An electron in a layer with a Coulomb-like wall potential and an electric field: local-energy bounds

In effective atomic units, H = −½ d²/dz² − 0.5/z + 0.02z − 0.25/(6 − z) acts in the 1D continuum region 0 < z < 6, with ψ = 0 on both walls. The electric force is 0.02, towards the left wall. Bound E, the lowest level, from both sides.

Bounds are rounded outwards (lower ones down, upper ones up). Gaps come from the printed numbers.

Put z = 6x and write ψ = f(x). On 0 < x < 1,
  Hf = [−(25x − 25x²)f″ − (150 − 75x − 216x² + 216x³)f]/(1800x − 1800x²).
The boundary conditions are f(0) = 0 and f(1) = 0. If f > 0 inside, E lies between the extremes of the local energy e = Hf/f (Barta). For e to stay finite, f needs f″(0) = −6f′(0) and f″(1) = 3f′(1).

For f = a₀ + a₁x + a₂x² + a₃x³ + a₄x⁴ that means a₀ = 0, 3a₁ + a₂ = 0, a₀ + a₁ + a₂ + a₃ + a₄ = 0 and 3a₁ + 4a₂ + 3a₃ = 0, so f = x − 3x² + 3x³ − x⁴ = x(1 − x)(1 − 2x + x²). It has a multiple zero at an end, and gives no two-sided bound.

Degree 5 allows:
  f = x(1 − x)(7 − 14x + 12x² − 3x³) = 7x − 21x² + 26x³ − 15x⁴ + 3x⁵,
  f′ = 7 − 42x + 78x² − 60x³ + 15x⁴,
  f″ = −42 + 156x − 180x² + 60x³,
  (1800x − 1800x²)·Hf = −1275x² + 4437x³ − 7848x⁴ + 10077x⁵ − 8631x⁶ + 3888x⁷ − 648x⁸,
  e = (−425 + 629x − 933x² + 864x³ − 216x⁴)/(4200 − 8400x + 7200x² − 1800x³).
Expand both polynomials in x^j(1 − x)^(4 − j):
j | numerator | denominator | ratio
0 | −425 | 4200 | −0.101
1 | −1071 | 8400 | −0.128
2 | −1596 | 7200 | −0.222
3 | −815 | 4200 | −0.194
4 | −81 | 1200 | −0.068
The denominators are positive, so f has no other zero and e is a weighted mean of the ratios. Rows 2 and 4, rounded outwards, prove −0.222 ≤ E ≤ −0.067. Subdivision sharpens that to −0.166 ≤ E ≤ −0.067, with e least near x = 0.62.

Degree 6 does better:
  f = x(1 − x)(19 − 38x + 41x² − 23x³ + 7x⁴) = 19x − 57x² + 79x³ − 64x⁴ + 30x⁵ − 7x⁶,
  f′ = 19 − 114x + 237x² − 256x³ + 150x⁴ − 42x⁵,
  f″ = −114 + 474x − 768x² + 600x³ − 210x⁴,
  (1800x − 1800x²)·Hf = −4725x² + 19029x³ − 35091x⁴ + 40326x⁵ − 32838x⁶ + 19779x⁷ − 7992x⁸ + 1512x⁹,
  e = (−1575 + 3193x − 3736x² + 2777x³ − 1656x⁴ + 504x⁵)/(11400 − 22800x + 24600x² − 13800x³ + 4200x⁴).
Expand both polynomials in x^j(1 − x)^(5 − j):
j | numerator | denominator | ratio
0 | −1575 | 11400 | −0.1382
1 | −4682 | 34200 | −0.1369
2 | −6714 | 47400 | −0.1416
3 | −5023 | 37200 | −0.1350
4 | −2413 | 16200 | −0.1490
5 | −493 | 3600 | −0.1369
Rows 4 and 3 prove −0.1490 ≤ E ≤ −0.1350. Subdivision sharpens that to −0.1414 ≤ E ≤ −0.1369, with e least near x = 0.80.

The next level is Δ ≈ 0.346 higher. Polynomials fitted to flatten e about a numerical solution's energy, checked exactly, give:
degree | lower | upper | gap/Δ | seconds
6 | −0.1404 | −0.1374 | 0.0087 | 0.009
8 | −0.13920 | −0.13879 | 0.0012 | 0.01
10 | −0.1390026 | −0.1389952 | 2.1e-5 | 0.02
12 | −0.138998983 | −0.138998907 | 2.2e-7 | 0.02

At E ≈ −0.1390 the eigenfunction's series begins x − 3x² + 4.17x³ − 3.37x⁴ + 1.47x⁵, and f/19 begins x − 3x² + 4.16x³ − 3.37x⁴ + 1.58x⁵. The printed f of degree 6 has ⟨z⟩ ≈ 2.399, against 2.405 for the eigenfunction (both uncertified). Its bounds are 0.013 Δ apart, while its mean energy is only 7.3e-6 Δ above E (from unrounded values).

The lowest level of H + gz is concave in g, with slope ⟨z⟩. Local-energy bounds put it above −0.1365977 at g = 0.001, above −0.1414077 at g = −0.001 and below −0.1389989 at g = 0. The two chords give 2.4012 ≤ ⟨z⟩ ≤ 2.4088.